Effective mass along ∇x from the ground state's density, in a tetragonal lattice with space group P4₂/mnm

In the infinite continuum, H = −∇² + (∇²√ρ)/√ρ has ground state √ρ, where

ρ = 1 − 0.6 C₁ + 0.25 C₂
C₁ = sin x sin y cos z
C₂ = sin 2x sin y + sin x sin 2y

The coordinates are the phases of the reciprocal basis vectors, in which ∇² = ∂x² + ∂y² + 1.5∂z². For small k along ∇x the lowest band is φ|k|². Bound φ = m/m*, which is also a mean-field condensate's superfluid fraction at this density.

Bounds are rounded outwards (lower ones down, upper ones up). Percentages come from the printed numbers.

For periodic u, the state √ρ exp(iκ(x + u)) has energy κ²J, where J = ⟨ρ|∇(x + u)|²⟩ is a mean over the cell. The best u is exact to order κ², so φ = min J. Subdividing the cell proves 0.15 ≤ ρ ≤ 1.85, so φ ≥ 0.15. By Cauchy–Schwarz, any conserved current also gives a lower bound. A uniform one gives φ ≥ 1/⟨1/ρ⟩ ≥ 0.89, and straight streamlines (Leggett) the mean of each line's harmonic mean, φ ≥ 0.90. At fixed x, ρ averages to 1, so no u(x) improves on φ ≤ 1.

Any u has a residual r = ∇·ρ∇(x + u), and correcting it would lower J by exactly ⟨r (−∇·ρ∇)⁻¹ r⟩. Replacing ρ there by its extremes puts the minimum between J − R/0.15 and J − R/1.85, where R = ⟨r (−∇²)⁻¹ r⟩. These 20 waves are needed, with −∇²f = tf:

wave | t | mean square
f₁ = cos x sin y cos z | 3.5 | 1/8
f₂ = cos 2x sin y | 5 | 1/4
f₃ = cos x sin 2y | 5 | 1/4
f₄ = sin x cos y | 2 | 1/4
f₅ = sin x cos z | 2.5 | 1/4
f₆ = sin 2x | 4 | 1/2
f₇ = sin 2x cos y cos z | 6.5 | 1/8
f₈ = sin x cos 2y cos z | 6.5 | 1/8
f₉ = sin 2x cos 2y | 8 | 1/4
f₁₀ = sin 3x cos y | 10 | 1/4
f₁₁ = sin 2x cos 2z | 10 | 1/4
f₁₂ = sin x cos 3y | 10 | 1/4
f₁₃ = sin 3x cos z | 10.5 | 1/4
f₁₄ = sin 2x cos 2y cos 2z | 14 | 1/8
f₁₅ = sin 3x cos 2y cos z | 14.5 | 1/8
f₁₆ = sin 2x cos 3y cos z | 14.5 | 1/8
f₁₇ = sin 4x | 16 | 1/2
f₁₈ = sin 3x cos 3y | 18 | 1/4
f₁₉ = sin 4x cos 2y | 20 | 1/4
f₂₀ = sin 2x cos 4y | 20 | 1/4

∇x·∇C₁ = f₁ and ∇x·∇C₂ = 2 f₂ + f₃. So u = 0 has r = −0.6 f₁ + 0.5 f₂ + 0.25 f₃ and R = 0.6²×(1/8)/3.5 + 0.5²×(1/4)/5 + 0.25²×(1/4)/5 ≈ 0.02848, giving 0.810 ≤ φ ≤ 0.985, which gains nothing from below. Next vary u in f₁, f₂ and f₃.

−∇·(C₁∇f₁) = (1/4) f₆ − (1/2) f₉ + (5/8) f₁₁ − (7/8) f₁₄
−∇·(C₂∇f₁) = (1/8) f₅ + (5/8) f₇ − (5/8) f₈ + (9/8) f₁₃ − (13/8) f₁₅ − (13/8) f₁₆
−∇·(C₁∇f₂) = −(1/2) f₅ + f₈ + (3/2) f₁₃ − 2 f₁₅
−∇·(C₂∇f₂) = −(1/4) f₄ + (5/4) f₁₀ + (5/4) f₁₂ + 2 f₁₇ − (9/4) f₁₈ − (5/2) f₁₉
−∇·(C₁∇f₃) = f₇ − 2 f₁₆
−∇·(C₂∇f₃) = (1/4) f₄ + (1/2) f₆ + (5/4) f₁₀ − (5/4) f₁₂ − (9/4) f₁₈ − (5/2) f₂₀

With coefficients c₁, c₂ and c₃, J = 1 + 0.15 c₁ − 0.25 c₂ − 0.125 c₃ + 0.4375 c₁² + 1.25 c₂² + 1.25 c₃². Near its minimum, u = −0.17 f₁ + 0.1 f₂ + 0.05 f₃ has J ≈ 0.9715 and
r = −0.005 f₁ + 0.003125 f₄ − 0.0246875 f₅ − 0.03175 f₆ + 0.0565625 f₇ + 0.0334375 f₈ + 0.051 f₉ − 0.046875 f₁₀ − 0.06375 f₁₁ − 0.015625 f₁₂ + 0.1378125 f₁₃ + 0.08925 f₁₄ − 0.1890625 f₁₅ − 0.1290625 f₁₆ − 0.05 f₁₇ + 0.084375 f₁₈ + 0.0625 f₁₉ + 0.03125 f₂₀.
Then R ≈ 0.00173 (its largest parts being 26% from f₁₃, 18% from f₁₅ and 8.3% from f₁₆), so 0.959 ≤ φ ≤ 0.971. The best u has the symmetry of ∇x·∇ρ, and all such waves up to a cutoff give:

symmetrized waves in u | J ≤ | φ ≥ | φ ≤ | width/(1 − φ) | time
7 with t ≤ 5 | 0.9714 | 0.9608 | 0.9705 | 32% | 1 ms
18 with t ≤ 10 | 0.9710 | 0.9623 | 0.9703 | 26% | 1 ms
43 with t ≤ 18.5 | 0.9697 | 0.9682 | 0.9695 | 4.2% | 2 ms
96 with t ≤ 33.5 | 0.96936 | 0.96913 | 0.96934 | 0.68% | 5 ms
213 with t ≤ 58 | 0.969311 | 0.969283 | 0.969309 | 0.085% | 8 ms
470 with t ≤ 101 | 0.9693039 | 0.9693017 | 0.9693037 | 0.0065% | 20 ms

So 1.0316684 ≤ m*/m ≤ 1.0316706. Second order in ρ − 1 gives 1 − 0.02848, which is provably too high, by about 7.2% of 1 − φ. Along ∇z, φ lies in [0.9795, 0.9796], so that direction is lighter.

Changing the modulation gives:

ρ | second order | certified φ
1 − 0.3 C₁ + 0.125 C₂ | 0.9929 | [0.9927, 0.9928]
1 + 0.25 C₂ | 0.9844 | [0.9840, 0.9841]
1 − 0.6 C₁ | 0.9871 | [0.9867, 0.9868]